Bound states of a waveguide link with two leads

· · ↑ · · ·
· A B C D ·
E F G · H I
· · · · · ↓

The lettered columns are 5, 3, 4, 5, 3 and 3 wide, and the rows, from the top, 4 and 3 high. Each arrow continues its row or column to infinity. With hard walls, bound the eigenvalues λₙ of −∇² below the continuum.

Bounds are rounded outwards (lower ones down, upper ones up). Gaps and binding energies come from the printed numbers.

The leads are 3 and 4 wide, so the continuum's edge is π²/16 = 0.6168503. Hersch's method gives each shared border its own number p, and adds p∫ψ² over that border to the energy on one side and −p∫ψ² on the other, which changes nothing in total. Each piece then separates into intervals with these Robin coefficients at their ends (∞ at walls), and λ₁ is at least the lowest piece's level. The table gives each interval's two coefficients and its ground state, with rounded constants and coordinates measured within the piece, and adds up the exact levels, each rounded down.

piece | x ends: ground state | y ends: ground state | level ≥
A | (∞, −0.22): sin(0.325x) | (0.08, ∞): sin(0.438(4−y)) | 0.105 + 0.191 = 0.296
B | (0.22, 0.56): cos(0.377x − 0.53) | (0.25, 0.57): cos(0.387y − 0.57) | 0.141 + 0.149 = 0.290
C | (−0.56, 0.38): cosh(0.561(5−x) + 0.82) | (∞, ∞): sin(πy/4) | −0.315 + 0.616 = 0.301
D | (−0.38, ∞): sinh(0.219(3−x)) | (0.57, ∞): sin(0.586(4−y)) | −0.048 + 0.342 = 0.294
E | (∞, −0.89): sinh(0.890x) | (∞, ∞): sin(πy/3) | −0.792 + 1.096 = 0.304
F | (0.89, −0.13): sin(0.277x + 0.30) | (∞, −0.08): sin(0.467y) | 0.076 + 0.218 = 0.294
G | (0.13, ∞): sin(0.461(4−x)) | (∞, −0.25): sin(0.282y) | 0.212 + 0.079 = 0.291
H | (∞, 0.63): sin(0.755x) | (∞, −0.57): sinh(0.522y) | 0.570 − 0.273 = 0.297
I | (−0.63, ∞): sinh(0.596(3−x)) | (0.9, ∞): sin(0.804(3−y)) | −0.355 + 0.646 = 0.291

The lead at B, with p = −0.57, has π²/16 − 0.57² ≥ 0.291 and the lead at I, with p = −0.9, has π²/9 − 0.9² ≥ 0.286. So λ₁ ≥ 0.286.

Cutting off a lead 1.5 widths down with a Robin wall of coefficient κ leaves a tail that costs at least its threshold minus κ². So λₙ is at least the smaller of that and the cut region's n-th level, which finite elements bound by Lehmann–Goerisch. The same functions, with tails that decay at the rate κ, give upper bounds. Binding is the edge minus the upper bound.

n | widest lead's κ | lower | upper | binding/edge | gap/binding
1 | 0.5435 | 0.321321 | 0.321325 | 47.9% | 0.0014%
2 | 0.09093 | 0.608555 | 0.608576 | 1.34% | 0.25%

Neumann cuts at the arrows' tails (Robin ones in narrower leads) leave level 3 at or above 0.7041, so exactly two levels lie below the edge. The maps give the trial probabilities in percent (uncertified), with the sign of ψ, or ± where both signs matter.

n = 1, with 3% in the leads (rounding makes the sum 99%):
 · 16 54  3 <1  ·
<1  8 15  · <1 <1

n = 2, with 34% in the leads:
  ·  −8 ±19 +17  +2   ·
 −1 −12  −7   ·  <1  <1